A conformal image of the disc, of degree 6

The region is the image of |z| < 1 under f = z + z²/2 + z³/3 + z⁴/4 + z⁵/15 + z⁶/18. Bound the lowest eigenvalue λ of the continuum −∇² with a hard wall.

Bounds are rounded outwards (lower ones down, upper ones up). Gaps and percentages come from the printed bounds.

Here f′ = 1 + z + z² + z³ + z⁴/3 + z⁵/3. As (1 − z)f′ = 1 − 2z⁴/3 − z⁶/3 has a positive real part, f is close-to-convex and so one-to-one (Kaplan). Pulled back to the disc, with z = r exp(iθ), the problem is −∇²ψ = λ|f′|²ψ. The area is π(1 + 1/2 + 1/3 + 1/4 + 1/45 + 1/54) ≤ 2.12408π, so with j = 2.4048255…, Faber–Krahn gives λ ≥ j²/2.12408 ≥ 2.722. The trial state 1 − r² gives λ ≤ 1/(1/6 + 1/24 + 1/60 + 1/120 + 1/1890 + 1/3024) ≤ 4.270. The torsion function solves −∇²w₁ = |f′|² term by term:

source | term of w₁ | ∫source×w₁/π
1 | (1 − r²)/4 | 127/630
r² | (1 − r⁴)/16 | 0.071520
r⁴ | (1 − r⁶)/36 | 0.037175
r⁶ | (1 − r⁸)/64 | 0.022908
r⁸/9 | (1 − r¹⁰)/900 | 0.001730
r¹⁰/9 | (1 − r¹²)/1296 | 0.001254
2r × cos θ | (r − r³)/4 × cos θ | 593/7560
2r³ × cos θ | (r − r⁵)/12 × cos θ | 0.040862
2r⁵ × cos θ | (r − r⁷)/24 × cos θ | 0.025208
2r⁷/3 × cos θ | (r − r⁹)/120 × cos θ | 0.005715
2r⁹/9 × cos θ | (r − r¹¹)/540 × cos θ | 0.001382
2r² × cos 2θ | (r² − r⁴)/6 × cos 2θ | 8/315
2r⁴ × cos 2θ | (r² − r⁶)/16 × cos 2θ | 0.015600
2r⁶/3 × cos 2θ | (r² − r⁸)/90 × cos 2θ | 0.003526
2r⁸/3 × cos 2θ | (r² − r¹⁰)/144 × cos 2θ | 0.002551
2r³ × cos 3θ | (r³ − r⁵)/8 × cos 3θ | 29/3360
2r⁵/3 × cos 3θ | (r³ − r⁷)/60 × cos 3θ | 0.001938
2r⁷/3 × cos 3θ | (r³ − r⁹)/108 × cos 3θ | 0.001395
2r⁴/3 × cos 4θ | (r⁴ − r⁶)/30 × cos 4θ | 1/1575
2r⁶/3 × cos 4θ | (r⁴ − r⁸)/72 × cos 4θ | 0.000457
2r⁵/3 × cos 5θ | (r⁵ − r⁷)/36 × cos 5θ | 1/4536

The last column adds up to m₁ ≤ 0.54814. The disc with the same torsional rigidity πm₁ has a lower level (Kohler-Jobin), so λ ≥ j²/√(8m₁) ≥ 2.7616. Iterate −∇²wₙ₊₁ = |f′|²wₙ exactly, with mₙ = ∫|f′|²wₙ/π and m₀ = area/π. Then wₙ has the energy m₂ₙ₋₁/m₂ₙ, an upper bound, and the variance m₂ₙ₋₂/m₂ₙ − (m₂ₙ₋₁/m₂ₙ)². From below, Payne–Rayner's (∫ψ)² ≥ (4π/λ)∫ψ² gives λ²ⁿ⁺¹ ≥ 4/m₂ₙ, and Temple can use λ₂ ≥ 5.44, twice Faber–Krahn's bound (Krahn–Szegő).

n | m₂ₙ₋₁ | m₂ₙ | variance | Payne–Rayner | Temple | upper | Temple's gap/upper | time so far
1 | 0.5481309 | 0.1900830 | 2.86 | 2.7608 | 1.765 | 2.884 | 39% | 4 ms
2 | 0.06805650 | 0.02449340 | 0.040 | 2.7707 | 2.763 | 2.779 | 0.58% | 20 ms
3 | 0.008823424 | 0.003179087 | 0.00137 | 2.7721 | 2.77494 | 2.77546 | 0.019% | 70 ms

The best mixtures of the first two, three and four iterates put λ in [2.7686, 2.7759], [2.775322, 2.775342] and [2.775340, 2.775341]. Against the last upper bound, Faber–Krahn is 1.9% too low, and Kohler-Jobin 0.50%.